Slowest relaxation of exchange of single quanta between equally spaced levels

N particles react by
A + C ⇌ 2B, k = 9 forward, 1 back
A + D ⇌ B + C, k = 3 forward, 2 back
A + E ⇌ B + D, k = 6 forward, 1 back
B + D ⇌ 2C, k = 1 forward, 6 back
B + E ⇌ C + D, k = 2 forward, 3 back
C + E ⇌ 2D, k = 4 forward, 1 back
at rates k·nn′/N, or k·n(n − 1)/N for like reactants. Bound the master equation's least nonzero decay rate Δ, over all compositions, as N → ∞.

All bounds are rounded outwards (lower ones down, upper ones up). The percentage width comes from the printed bounds.

Write dp/dt = −Hp/N. Detailed balance holds at A:B:C:D:E = 1:3:1:2:1, so H is similar to a sum of positive terms hᵢⱼ, one for each pair of particles. It conserves n(B) + 2n(C) + 3n(D) + 4n(E). Two particles: H = [[9,−2], [−9,2]] on AC,BB; H = [[3,−2], [−3,2]] on AD,BC; H = [[6,−1,0], [−6,2,−12], [0,−1,12]] on AE,BD,CC; H = [[2,−3], [−2,3]] on BE,CD; H = [[4,−2], [−4,2]] on CE,DD; and H = 0 on any other pair. So a pair term has norm at most 13.163.

Upper bounds. The fractions obey a′ = −9ac − 3ad − 6ae + b² + 2bc + bd, b′ = 18ac + 3ad + 6ae − 2b² − 2bc − 2bd − 2be + 6c² + 3cd, c′ = −9ac + 3ad + b² − 2bc + 2bd + 2be − 12c² − 3cd − 4ce + d², d′ = −3ad + 6ae + 2bc − 2bd + 2be + 6c² − 3cd + 8ce − 2d², e′ = −6ae + bd − 2be + 3cd − 4ce + d². Near an equilibrium, linear observables are eigenfunctions up to an error of order 1/√N, so each nonzero eigenvalue x of the linearized dynamics is at least Δ. Among the species present, its matrix is minus the Jacobian. For absent species it is instead minus the rate matrix of one such particle in that background, which counts as lost when a reaction leaves two of them. A search for equilibria with low x gave these examples. By composition A:B:C:D:E,
1:0:0:0:0 has [[0,0,0,0,0], [0,0,0,0,0], [0,0,9,0,0], [0,0,0,3,0], [0,0,0,0,6]], x²(x − 3)(x − 6)(x − 9) = 0, so Δ ≤ 3.
0:0:0:0:1 has [[6,0,0,0,0], [0,2,0,0,0], [0,0,4,0,0], [0,0,0,0,0], [0,0,0,0,0]], x²(x − 2)(x − 4)(x − 6) = 0, so Δ ≤ 2.
1:18:36:432:1296 has [[9396,−540,−27,−15,6], [−9720,3600,−1710,−75,30], [−972,−3420,7389,−795,108], [−6480,−1800,−9540,1875,−330], [7776,2160,3888,−990,186]]/1783, so Δ ≤ 1.699.
1:3:1:2:1 has [[21,−10,3,0,6], [−30,20,−30,0,0], [3,−10,49,−10,−2], [0,0,−20,20,−20], [6,0,−2,−10,16]]/8, x²(4x − 15)(16x² − 192x + 515) = 0, so Δ ≤ 15/4.
1:6:4:16:16 has [[180,−36,−3,−3,6], [−216,96,−102,−3,6], [−12,−68,229,−35,4], [−48,−8,−140,91,−50], [96,16,16,−50,34]]/43, x²(79507x³ − 1164870x² + 5316993x − 7416090) = 0, so Δ ≤ 2.684.

Lower bounds. H² sums products of pair terms that coincide (≥ 0), share one particle (T) or are disjoint (R ≥ 0). If T + tR ≥ κH for n particles and some fixed t, averaging over the n-subsets of N particles gives T + tR(n − 3)/(N − 3) ≥ κH(N − 2)/(n − 2). For large N the left side is at most H², so Δ ≥ κ/(n − 2). For n = 3, κ is the least generalized eigenvalue away from the zero mode. On the classes of connected states on which H acts:
AAC,ABB: H = [[18,−2], [−18,2]], T = [[162,−18], [−162,18]], κ = 9
AAD,ABC,BBB: H = [[6,−2,0], [−6,11,−6], [0,−9,6]], T = [[18,−24,12], [−72,78,−36], [54,−54,24]], κ² − 7κ − 6 = 0, κ = (7 − √73)/2
AAE,ABD,ACC,BBC: H = [[12,−1,0,0], [−12,5,−12,−4], [0,−1,30,−2], [0,−3,−18,6]], T = [[72,−9,0,4], [−108,24,−180,0], [0,−15,594,−46], [36,0,−414,42]], 2κ³ − 56κ² + 341κ − 393 = 0, κ = 1.504
ABE,ACD,BBD,BCC: H = [[8,−3,−2,0], [−2,15,−2,−4], [−6,−9,6,−12], [0,−3,−2,16]], T = [[30,−36,−6,24], [−24,132,−8,−80], [−18,−36,24,−60], [12,−60,−10,116]], 8κ³ − 144κ² + 739κ − 1140 = 0, κ = 3.034
ACE,ADD,BBE,BCD,CCC: H = [[19,−2,−2,−1,0], [−4,8,0,−2,0], [−9,0,6,−3,0], [−6,−6,−4,7,−36], [0,0,0,−1,36]], T = [[228,−36,−24,−8,0], [−72,42,16,−16,72], [−108,36,24,−15,108], [−48,−48,−20,68,−1044], [0,6,4,−29,864]], 10κ⁴ − 432κ³ + 5472κ² − 21923κ + 16596 = 0, κ = 0.9775
ADE,BCE,BDD,CCD: H = [[9,−2,−2,0], [−3,8,−2,−6], [−6,−4,6,−12], [0,−2,−2,18]], T = [[42,−16,−10,24], [−24,46,2,−102], [−30,4,24,−96], [12,−34,−16,174]], 15κ³ − 269κ² + 1364κ − 2078 = 0, κ = 3.013
AEE,BDE,CCE,CDD: H = [[12,−1,0,0], [−12,4,−12,−6], [0,−1,20,−2], [0,−2,−8,8]], T = [[72,−8,0,6], [−96,20,−72,−18], [0,−6,224,−38], [24,−6,−152,50]], 6κ³ − 127κ² + 762κ − 1244 = 0, κ = 2.673
BEE,CDE,DDD: H = [[4,−3,0], [−4,7,−6], [0,−4,6]], T = [[8,−18,18], [−24,46,−42], [16,−28,24]], κ² − 6κ − 4 = 0, κ = 3 − √13
CEE,DDE: H = [[8,−2], [−8,2]], T = [[32,−8], [−32,8]], κ = 4
That proves nothing.
For n = 4, t = 1, κ is the least generalized eigenvalue away from the zero mode. On the worst classes of connected states on which H acts:
AAAD,AABC,ABBB: H = [[9,−2,0], [−9,20,−6], [0,−18,6]], T + R = [[54,−48,12], [−216,318,−90], [162,−270,78]], κ² − 19κ + 42 = 0, κ = (19 − √193)/2
AAAE,AABD,AACC,ABBC,BBBB: H = [[18,−1,0,0,0], [−18,8,−12,−4,0], [0,−1,48,−2,0], [0,−6,−36,15,−12], [0,0,0,−9,12]], T + R = [[216,−18,0,4,0], [−324,66,−360,−48,48], [0,−30,1836,−100,24], [108,−72,−1800,288,−192], [0,54,324,−144,120]], 3κ⁴ − 197κ³ + 3678κ² − 21868κ + 12048 = 0, κ = 0.6119
AEEE,BDEE,CCEE,CDDE,DDDD: H = [[18,−1,0,0,0], [−18,6,−12,−6,0], [0,−1,28,−2,0], [0,−4,−16,12,−12], [0,0,0,−4,12]], T + R = [[216,−16,0,6,0], [−288,48,−144,−54,72], [0,−12,576,−62,24], [72,−36,−496,182,−216], [0,16,64,−72,120]], 8κ⁴ − 387κ³ + 6218κ² − 36936κ + 51296 = 0, κ = 1.960
BEEE,CDEE,DDDE: H = [[6,−3,0], [−6,11,−6], [0,−8,6]], T + R = [[24,−36,18], [−72,124,−66], [48,−88,48]], κ² − 12κ + 8 = 0, κ = 6 − 2√7
So Δ ≥ 0.305.

Lower bounds on Δ as n grows. Knabe's version uses only the n-particle gap ε and the pair term's norm, and the other columns are κ/(n − 2):
n | largest matrix | gap ε of H ≥ | Knabe (ε − 13.163)/(n − 2) | t = 0 | t = 1 | t = 100 | seconds
3 | 5 | 4.725 | none | fails (≈ −0.77) | fails (≈ −0.77) | fails (≈ −0.77) | 0.03
4 | 8 | 6 | none | 0.229 | 0.305 | 0.354 | 0.1
5 | 12 | 7.553 | none | 0.763 | 0.763 | 0.763 | 0.1
7 | 24 | 10.77 | none | 1.02 | 1.04 | 1.07 | 0.2
10 | 55 | 15.45 | 0.285 | 1.24 | 1.25 | 1.25 | 0.4
15 | 150 | 23.6 | 0.802 | 1.37 | 1.39 | 1.40 | 2

So 1.40 ≤ Δ ≤ 1.699, a width of 18% of the upper bound. A worst state (uncertified) at n = 15, t = 100 has mean composition <1:5:1:16:78%, against <1:1:2:24:73% for the best equilibrium above.